Ising model on the trillium lattice, with J₁, J₂, J₃, W and h

The infinite trillium lattice has sites (2,1,−1), (0,0,0), (−1,2,1), (1,−1,2), repeated with periods (4,0,0), (0,4,0) and (0,0,4), with metric R² = x² + y² + z². Each site has a spin σ = ±1, and H = Σ J σᵢσⱼ + Σ W σᵢσⱼσₖ − Σ h σᵢ, counting each pair once, with couplings labelled by symmetry class. W acts on every image of the triangle (2,1,−1), (0,0,0), (−1,2,1) (6 per site).

class | R² | example | pairs per site
1 | 6 | (2,1,−1) to (0,0,0) | 3
2 | 14 | (0,0,0) to (3,2,1) | 6
3 | 16 | (0,0,0) to (4,0,0) | 3

Bound the ground-state energy per site, E₀, for (J₁, J₂, J₃, W, h) = (−6, 3, 1, 1, 1), (4, −2, 1, 1, 21) and (10, 8, 3, −2, 53).

With spatial averages M = ⟨σ⟩, C = ⟨σᵢσⱼ⟩ and T = ⟨σᵢσⱼσₖ⟩, the energy per site is E = 3J₁C₁ + 6J₂C₂ + 3J₃C₃ + 6WT − hM. An inequality that holds in every state of a small cluster can be averaged over all the cluster's symmetry images. That makes it a linear constraint on these moments in any configuration, periodic or not. Below, a, b, c, … are the values on a cluster's sites, in order, and brackets give the classes of their pairs. Each step adds a constraint that the last optimum violates, and minimizes E again. The steps were picked from a wider search, with the final certificate known.

For (−6, 3, 1, 1, 1), E = −M − 18C₁ + 18C₂ + 3C₃ + 6T. Term by term, E ≥ −46 at the moments (M, C₁, C₂, C₃, T) = (1, 1, −1, −1, −1).
On the pair a (0,0,0), b (4,0,0) [in class 3], L₁ = ⟨(1−a)(1−b)⟩ = 1 − 2M + C₃ ≥ 0. It was −2 at the last optimum; now linear programming gives E ≥ −45 at (0, 1, −1, −1, −1).
On the triangle a (2,1,−1), b (0,0,0), c (−1,2,1) [ab, bc in class 1; ac in 2], ⟨(a−b+c)²⟩ = 3 − 4C₁ + 2C₂ ≥ 1, as the sum is odd, so L₂ = 1 − 2C₁ + C₂ ≥ 0. It was −2; now E ≥ −27 at (0, 0, −1, −1, −1).
On (1,3,−2), (0,0,0), (3,2,1) [all pairs in class 2], (a+b+c)² ≥ 1 gives L₃ = 1 + 3C₂ ≥ 0. It was −2; now E ≥ −21 at (0, 1/3, −1/3, −1, −1).
On (2,1,−1), (0,0,0), (4,0,0) [ab, ac in 1; bc in 3], (b+c−a)² ≥ 1 gives L₄ = 1 − 2C₁ + C₃ ≥ 0. It was −2/3; now E ≥ −58/3 at (1/3, 1/3, −1/3, −1/3, −1).
On (2,1,−1), (0,0,0), (−1,2,1) [ab, bc in 1; ac in 2; abc in T], L₅ = ⟨(1−a)(1+b)(1−c)⟩ = 1 − M − 2C₁ + C₂ + T ≥ 0. It was −4/3; now E ≥ −18 at (−1, 1/3, −1/3, −1/3, −1).
On the sites of L₁, L₆ = ⟨(1+a)(1+b)⟩ = 1 + 2M + C₃ ≥ 0. It was −4/3; now E ≥ −44/3 at (−1/3, 1/3, −1/3, −1/3, −1/3).
On the tetrahedron a (2,1,−1), b (0,0,0), c (−1,2,1), d (1,−1,2) [ac, ad, cd in class 2; abc, abd, bcd in T], ⟨(1−a)(1+b)(1−c)(1−d) + (1+a)(1+b)(1+c)(1+d)⟩ = 2 + 2M + 6C₂ + 6T, so L₇ = 1 + M + 3C₂ + 3T ≥ 0. It was −4/3; now E ≥ −13 at (0, 1/3, −1/3, −1/3, 0).
The certificate is E + 13 = (15/4)L₂ + (11/4)L₃ + 3L₄ + (9/4)L₅ + (5/4)L₇, in which no term is negative. From above, a search of periodic cells suggests σ = −1 only where y + z ≡ 0, 1, 7 mod 8 (8-site cell). Per cell 8 of 24, 32 of 48 and 16 of 24 pairs are antiparallel, which matches the optimum, so E₀ = −13.
Relative to the ordering energy (a uniformly random configuration’s energy minus this one’s), 13, the gap went 254%, 246%, 108%, 62%, 49%, 38%, 13%, 0, and dropping one constraint reopens it to 38% (L₂), 31% (L₃), 15% (L₄), 7.7% (L₅) or 13% (L₇). For general couplings the multipliers are (−6J₁ − 12J₃ − 6W − 3h)/4 on L₂, (2J₁ + 8J₂ + 4J₃ − 6W + h)/4 on L₃, 3J₃ on L₄, (6W + 3h)/4 on L₅ and (6W − h)/4 on L₇. Varying h alone, the proof holds for −2 ≤ h ≤ 6.

For (4, −2, 1, 1, 21), E = −21M + 12C₁ − 12C₂ + 3C₃ + 6T. With L₁ to L₇, E ≥ −48 at (1, −1, 1, 1, −1).
On (2,1,−1), (0,0,0) [in class 1], L₈ = ⟨(1−a)(1−b)⟩ = 1 − 2M + C₁ ≥ 0. It was −2; now E ≥ −33 at (0, −1, 1, −1, −1).
On (0,0,0), (4,0,0), (2,1,3) [ac, bc in 2; ab in 3], (a+b−c)² ≥ 1 gives L₉ = 1 − 2C₂ + C₃ ≥ 0. It was −2; now E ≥ −27 at (0, −1, 1, 1, −1).
On (0,0,0), (3,2,1), (1,3,2) [bc in 1; ab, ac in 2], (b+c−a)² ≥ 1 gives L₁₀ = 1 + C₁ − 2C₂ ≥ 0. It was −2; now E ≥ −45/2 at (1/2, 0, 1/2, 0, −1).
On (2,1,−1), (0,0,0), (−1,2,1) [ac in class 2; abc in T], ⟨(1−a)(1−b)(1+c) + (1+a)(1−b)(1−c)⟩ = 2 − 2M − 2C₂ + 2T, so L₁₁ = 1 − M − C₂ + T ≥ 0. It was −1; now E ≥ −96/5 at (1/5, −3/5, 1/5, −3/5, −3/5).
On the tetrahedron a (0,0,0), b (3,2,1), c (1,3,2), d (2,1,3) [bc, bd, cd in 1; ab, ac, ad in 2], ⟨(b+c+d−a−1)²⟩ = 5 − 4M + 6C₁ − 6C₂ ≥ 1, so L₁₂ = 2 − 2M + 3C₁ − 3C₂ ≥ 0. It was −4/5; now E ≥ −50/3 at (1/3, −1/3, 1/9, −1/3, −5/9).
On a (2,1,−1), b (0,0,0), c (4,0,0), d (3,2,1), e (2,1,3) [ab, ac, ad, cd, de in 1; bd, be, ce in 2; ae, bc in 3], ⟨(a+b+c+d+e−2)²⟩ = 9 − 20M + 10C₁ + 6C₂ + 4C₃ ≥ 1, so L₁₃ = 4 − 10M + 5C₁ + 3C₂ + 2C₃ ≥ 0. It was −4/3; now E ≥ −63/4 at (1/4, −1/4, 1/4, −1/2, −1/2).
On the tetrahedron a (0,0,0), b (4,0,0), c (3,−2,1), d (1,−1,2), add these lines, whose means follow the arrows:
  −(a + b) → −2M
  −(ad + bc) → −2C₁
  −(ac + bd) → −2C₂
  2ab → 2C₃
  acd + bcd → 2T
Over 2⁴ states the least sum is −2, so L₁₄ = 1 − M − C₁ − C₂ + C₃ + T ≥ 0. It was −1/4; now E ≥ −31/2 at (1/2, 0, 1/3, 0, −1/6).
The certificate is E + 31/2 = (1/4)L₁ + 5L₁₁ + (23/8)L₁₂ + (7/8)L₁₃ + L₁₄. Take σ = −1 only where 2x + 2y + z ≡ 0, 1, 11 mod 12 (12-site cell). Per cell 18 of 36, 24 of 72 and 18 of 36 pairs are antiparallel, which matches the optimum, so E₀ = −31/2.
Relative to the ordering energy, 31/2, the gap went 210%, 113%, 74%, 45%, 24%, 7.5%, 1.6%, 0, and dropping one constraint reopens it to 13% (L₁₁), 11% (L₁₂), 7.5% (L₁₃) or 1.6% (L₁₄). Dropping just L₁ costs nothing. As T = −1/6 − (23/12)L₁ − (1/3)L₁₁ − (1/24)L₁₂ + (7/24)L₁₃ + (4/3)L₁₄, any configuration within ε of E₀ has −1/6 − (23/3)ε ≤ T ≤ −1/6 + (4/3)ε.

For (10, 8, 3, −2, 53), E = −53M + 30C₁ + 48C₂ + 9C₃ − 12T. With L₁ to L₁₄, E ≥ −49 at (0, −1, −1/3, 1, 1).
On the sites of L₅, L₁₅ = ⟨(1−a)(1−b)(1−c)⟩ = 1 − 3M + 2C₁ + C₂ − T ≥ 0. It was −7/3; now E ≥ −171/5 at (0, −1/5, −1/3, −1, 4/15).
On a (2,1,−1), b (0,0,0), c (4,0,0), d (3,−2,1), e (3,2,1), f (1,−1,2), g (2,1,3) [ab, ac, ae, bf, cd, ce, df, eg, fg in 1; ad, af, bd, be, bg, cf, cg, dg, ef in 2; ag, bc, de in 3], ⟨(a+b+c+d+e+f+g−2)²⟩ = 11 − 28M + 18C₁ + 18C₂ + 6C₃ ≥ 1, so L₁₆ = 5 − 14M + 9C₁ + 9C₂ + 3C₃ ≥ 0. It was −14/5; now E ≥ −916/29 at (−1/29, 1/29, −1/3, −27/29, 73/87).
On the sites of L₇, ⟨(1−a)(1−b)(1−c)(1−d) + (1+a)(1−b)(1+c)(1+d)⟩ = 2 − 2M + 6C₂ − 6T, so L₁₇ = 1 − M + 3C₂ − 3T ≥ 0. It was −72/29; now E ≥ −24 at (1/3, 1/9, −1/3, 5/9, −1/9).
On a (2,1,−1), b (0,0,0), c (4,0,0), d (−1,−2,1), e (3,−2,1), f (−1,2,1), g (1,−1,2), k (1,3,2), l (2,1,3), add:
  2d − 2(a + b + e + f + g + l) − 3(c + k) → −16M
  2(ac + kl) + ce + fk − (bd + dg) → 4C₁
  2(af + ag + be + bk + bl + cg + el + fg) + ak + cl → 18C₂
  bc + gk − (de + df) → 0, in class 3
  2ck − (ad + dl) → 0, in a further class 4, with R² = 22
  2(cf + ek) − 2(cd + dk) → 0, in a further class 5, with R² = 30
Over 2⁹ states the least sum is −10, so L₁₈ = 5 − 8M + 2C₁ + 9C₂ ≥ 0. It was −4/9; now E ≥ −95/4 at (1/4, 0, −1/3, 1/2, −1/12).
The certificate is E + 95/4 = (21/16)L₃ + (15/16)L₁₅ + 3L₁₆ + (59/16)L₁₇ + (9/16)L₁₈. Take σ = −1 only at (2,1,−9), (2,1,−5), (2,1,−1), (0,0,0), (0,4,0), (−5,−2,1), (−1,−2,1), (3,10,1), (0,0,4), with periods (4,0,4), (0,4,4), (8,8,−8) (24-site cell). Per cell 36 of 72, 96 of 144 and 18 of 72 pairs are antiparallel, which matches the optimum, so E₀ = −95/4.
Relative to the ordering energy, 95/4, the gap went 106%, 44%, 33%, 1.1%, 0, and dropping one constraint reopens it to 1.4% (L₁₅), 37% (L₁₆), 33% (L₁₇) or 1.1% (L₁₈). Dropping just L₃ costs nothing. The simpler choice of σ = −1 only at (2,1,−5), (2,1,−1), (0,0,0), (−1,−2,1), (1,−5,2), (1,3,2), with periods (4,0,4), (0,4,4), (4,4,−8) (16-site cell) has moments (1/4, 1/12, −1/6, −1/4, 1/12), so the certificate's nonzero terms are L₃ = 1/2, L₁₅ = 1/6 and L₁₈ = 5/3, and it lies (21/16)·(1/2) + (15/16)·(1/6) + (9/16)·(5/3) = 7/4 above the lower bound.

The searches whose results were kept took 1 s.